Ground-state bootstrap of two coupled Kerr oscillators with two-photon driving

Bosonic modes a and b have, with no cut-off on the number of quanta,
  H = a†²a² − 3a†a + 2b†²b² − 3b†b + 0.25(b†² + b²) + (a†²b + b†a²).
Bound its lowest eigenvalue E₀ on both sides.

Bounds, including derived ones, are rounded outwards (lower ones down, upper ones up). Widths, growth factors and percentages come from the printed numbers, and keep two significant digits.

H conserves a†a + 2b†b modulo 4. Means are taken in a ground state, averaged over all phase rotations that fix H and complex conjugation, so they are real. The equations of motion are
  [a, H] = 2a†a² + 2a†b − 3a
  [b, H] = 4b†b² + a² + 0.5b† − 3b
Stationarity, ⟨[O, H]⟩ = 0, gives
  O = b²: 8⟨b†b³⟩ + 2⟨a²b⟩ − 2⟨b²⟩ + ⟨b†b⟩ + 0.5 = 0
  O = b†a²: 4⟨a†b†a³⟩ − 4⟨b†²a²b⟩ − ⟨a†²a²⟩ + 4⟨a†b†ab⟩ − 0.5⟨a²b⟩ − ⟨b†a²⟩ + 2⟨b†b⟩ = 0
No operator lowers the ground energy, so ⟨O†[H, O]⟩ ≥ 0:
  O = a: −2⟨a†²a²⟩ − 2⟨b†a²⟩ + 3⟨a†a⟩ ≥ 0
  O = a†: 2⟨a†²a²⟩ + 2⟨b†a²⟩ + ⟨a†a⟩ − 3 ≥ 0
  O = b: −4⟨b†²b²⟩ − ⟨b†a²⟩ − 0.5⟨b²⟩ + 3⟨b†b⟩ ≥ 0
  O = b†: 4⟨b†²b²⟩ + ⟨b†a²⟩ + 0.5⟨b²⟩ + 5⟨b†b⟩ − 3 ≥ 0
  O = a†a: −4⟨b†a²⟩ ≥ 0
  O = a†b: 2⟨a†²b†a²b⟩ − 4⟨a†b†²ab²⟩ − ⟨a†b†a³⟩ + 2⟨b†²a²b⟩ − 0.5⟨a†ab²⟩ + 4⟨a†b†ab⟩ − 4⟨b†²b²⟩ − ⟨b†a²⟩ − 0.5⟨b²⟩ ≥ 0

A product of two consecutive integers is nonnegative, so it may be subtracted:
  H − 0.004(a†a − 1)(a†a − 2) − 0.019(a†a − 2)(a†a − 3) − 0.486(a†a − 3)(a†a − 4) − 0.516(b†b − 1)(b†b − 2) − 0.0522(b†b − 2)(b†b − 3) = 0.491a†²a² + 1.4318b†²b² + (a†²b + b†a²) + 0.25(b†² + b²) − 1.7592b†b − 7.2992
This equals −12.4 + Σ v†Gv, where the positive pivots of G's Gaussian elimination show that it is a sum of squares:
  v = (b², b†b, b†², 1), G = [0.0398, −0.107, 0, 0.23; −0.107, 1.38, 0.107, −2.6136; 0, 0.107, 0.012, −0.194; 0.23, −2.6136, −0.194, 5.0768], pivots ≈ 0.040, 1.1, 0.0015, 0.10
    v†Gv = 1.4318b†²b² + 0.25(b†² + b²) − 3.7992b†b + 5.1008
  v = (a², b), G = [0.491, 1; 1, 2.04], pivots ≈ 0.49, 0.0033
    v†Gv = 0.491a†²a² + (a†²b + b†a²) + 2.04b†b
So E₀ ≥ −12.4. With squares only, the optimum has ⟨(a†a − 3)(a†a − 4)⟩ = −0.23, which no whole number of quanta allows. Imposing the sign of such products, near the mean numbers that diagonalization gives for the Kerr modes and their total, closes 7.5% of its distance from the best upper bound found below.

By themselves, squares O†O with O above degree 2 add nothing, since their leading terms can't cancel. They count in the rows that impose both ⟨O†O⟩ ≥ 0 and ⟨O†[H, O]⟩ ≥ 0, which do not use the products. The table has the least and greatest ⟨H⟩ that the constraints allow, for all O up to a degree, from exactly checked semidefinite duals. The width between them is relative to 2.34, the best upper bound's gain over the best coherent state, whose energy is about −8.183.

constraints | free moments | lower | upper | width | seconds
squares only | 12 | −12.38 | none | — | 0.04
squares and such products | 12 | −12.24 | none | — | 0.09
both, degree 2 | 19 | −12.34 | −1.98 | 4.4 | 0.09
both, degree 3 | 41 | −10.74 | −4.96 | 2.5 | 0.2
both, degree 4 | 72 | −10.577 | −9.33 | 0.53 | 1
both, degree 5 | 117 | −10.52125469 | −10.40 | 0.052 | 6

A trial state with 30 oscillator states a mode gives E₀ ≤ −10.52125421. With constraints left out at degree 5, each bound's distance from the opposite end of the best interval, [−10.52125469, −10.52125421], grows by the factor in brackets:

restriction | lower | upper
O above degree 2 only annihilates | −12.31 (×3.7×10⁶) | −2.19 (×69)
O above degree 2 has at most one creation operator | −10.72 (×4.1×10⁵) | −6.27 (×35)
no O above degree 2 mixes modes | −10.79 (×5.6×10⁵) | −5.69 (×40)
⟨O†[H, O]⟩ ≥ 0 only to degree 4, stationarity kept | −10.5251 (×8000) | −9.86 (×5.5)
⟨O†O⟩ only to degree 4 | −10.52172 (×970) | −10.34 (×1.5)

With ⟨H⟩ at most the trial state's energy, the constraints bound other means, beside uncertified values.

mean of | certified at degree 5 | an optimum with squares only
a†a | [2.83094, 2.83101] | 3.37
b†b | [1.62866, 1.62871] | 1.81
a†²a² | [6.52995, 6.53027] | 7.96
a†b†ab | [3.99312, 3.99333] | 6.08

The best coherent state, rounded to a = 1.2 + 1.2i and b = −1.2i, gives E₀ ≤ −8.150. On the Fock states |0, 3⟩, |2, 2⟩, |4, 1⟩, |4, 3⟩, |6, 0⟩,
  H = [3, √6, 0, 0, 0; √6, −6, 2√6, 0, 0; 0, 2√6, −3, 0.25√6, √30; 0, 0, 0.25√6, 3, 0; 0, 0, √30, 0, 12],
and the vector (−0.18, 1, −0.81, 0.04, 0.2) gives E₀ ≤ −10.41. The ratio ⟨a†²a²⟩/⟨a†a⟩² is in [0.8147, 0.8149], so the number distribution is narrower than Poisson's. The covariance of a†a and b†b is negative, in [−0.61778, −0.61730].